Delsarte–Yudin bounds for 91 pure states on ℂP³ with the frame potential (1 − r²)⁵

N = 91 pure states of a system with 4 levels act as classical particles. Unit vectors x and y have the distance r = √(1 − |⟨x,y⟩|²). The energy E sums (1 − r²)⁵ over all 4095 pairs, and E₀ is its minimum.

Bounds are rounded outwards (lower ones down, upper ones up). Gaps come from the printed bounds.

With t = |⟨x,y⟩|², a pair has f(t) = t⁵. The zonal polynomials of ℂP³ are P₁ = (4t − 1)/3, P₂ = (15t² − 10t + 1)/6, P₃ = (56t³ − 63t² + 18t − 1)/10, P₄ = (210t⁴ − 336t³ + 168t² − 28t + 1)/15, … By the addition theorem, each structure factor S_k = 1 + (2/91) Σ_pairs P_k(t) is a sum of squares. For h = Σ c_k P_k,
E = 4140.5 c₀ − 45.5 h(1) + Σ_pairs (f − h) + 45.5 Σ_(k≥1) c_k S_k,
so E₀ ≥ 4140.5 c₀ − 45.5 h(1) if h ≤ f and c₁, c₂, … ≥ 0.

Where should h touch f? The uniform moments are ⟨t^j⟩ = 1/4, 1/10, 1/20, 1/35, … If S₁ to S_m vanished, a particle's 90 partners would have Σ t^j = 91⟨t^j⟩ − 1 = 87/4, 81/10, 71/20, 8/5, … up to j = m. Rule m, the Gauss or Radau quadrature for these sums, puts w partners at each root t of a polynomial. As f's derivatives are nonnegative, its Hermite interpolant there is an h ≤ f. Each has c_k ≥ 0, and proves E₀ ≥ 45.5 Σ w f. The last column is the rule's own 1 + Σ w P_(m+1)(t), which no real configuration can make negative. All entries are calculated from the unrounded t and w.
m | polynomial | t (w) | f(t) | lower bound | S_(m+1)
1 | 120t − 29 | 0.242 (90) | 0.0008243 | 3.3 | −7.1
2 | t(145t − 54) | 0 (31.6), 0.372 (58.4) | 0, 0.007164 | 19.0 | −3.0
3 | 375t² − 210t + 17 | 0.098 (54.49), 0.462 (35.51) | 9.112×10⁻⁶, 0.02101 | 33.97 | 0.29
At m = 4 the rule needs w = −15 at t = 0. Rule 3 has S₅ = 3.0, S₆ = −0.022, S₇ = 0.72, S₈ = 1.5, S₉ = 0.87.

For an explicit h of degree 3, round the nodes to 0.1, 0.1, 0.45, 0.45 (doubled where h is tangent). Calculated unrounded and shown to 5 decimals, f's divided differences are
order 0: 0.00001, 0.00001, 0.01845, 0.01845
order 1: 0.0005, 0.05269, 0.20503
order 2: 0.14913, 0.43525
order 3: 0.8175
h = 0.00001 + 0.0005(t − 0.1) + 0.14913(t − 0.1)² + 0.8175(t − 0.1)²(t − 0.45)
= −0.00223 + 0.05243t − 0.38225t² + 0.8175t³
= 0.01353 + 0.11096 P₁ + 0.21498 P₂ + 0.14598 P₃.
Here f − h = (t − 0.1)²(t − 0.45)² f⁽⁴⁾(ξ)/24 ≥ 0, h(1) = 0.48545 and E₀ ≥ 33.9.

Rule 3 violates S₆ ≥ 0. Linear programs go further, with h ≤ f proved in interval arithmetic.
degree | k > 3 held at S_k ≈ 0 | nearest shells t (w) with w ≥ 0.01, uncertified | lower bound | next S_k ≤ −0.002 (k ≤ 16) | seconds
6 | 6 | 0 (0.22), 0.099 (54.32), 0.462 (35.46) | 33.99 | – | 0.03

The best of 958 numerical descents has, numerically, 91 inequivalent sites, with t from 6×10⁻⁵ to 0.586. Its verified energy gives 33.99 ≤ E₀ ≤ 36.13. Relative to the upper bound, the gap is 91% at degree 1, 47% at 2, 6.0% at 3 and 5.9% at 6.

Of the remaining gap of 2.14, Σ (f − h) supplies 65.0% (all shares are uncertified, and from unrounded values). Here the trial's pairs are assigned to the relaxed optimum's nearest shell in t:
r | partners, relaxed | partners, trial | share of gap
0.733 | 35.5 | 34.48 | 46.2%
0.949 | 54.3 | 48.35 | 17.2%
1.000 | 0.22 | 7.16 | 1.6%
The S_k supply 35.0%. Forbidding P_k at degree 6 adds the last column to the relative gap. A 0 means zero within the solvers' tolerance.
k | c_k | relaxed S_k | trial S_k | share of gap | loss
1 | 0.109 | 0 | 0.00059 | 0.1% | 94%
2 | 0.213 | 0 | 0.0056 | 2.6% | 78%
3 | 0.136 | 0 | 0.016 | 4.7% | 38%
4 | 0 | 0.30 | 0.71 | 0% | 0
5 | 0 | 2.9 | 2.1 | 0% | 0
6 | 0.0237 | 0 | 0.54 | 27.6% | 0.064%

No slack term can exceed the gap, so a ground state has S₁ ≤ 2.14/(45.5c₁) ≤ 0.44.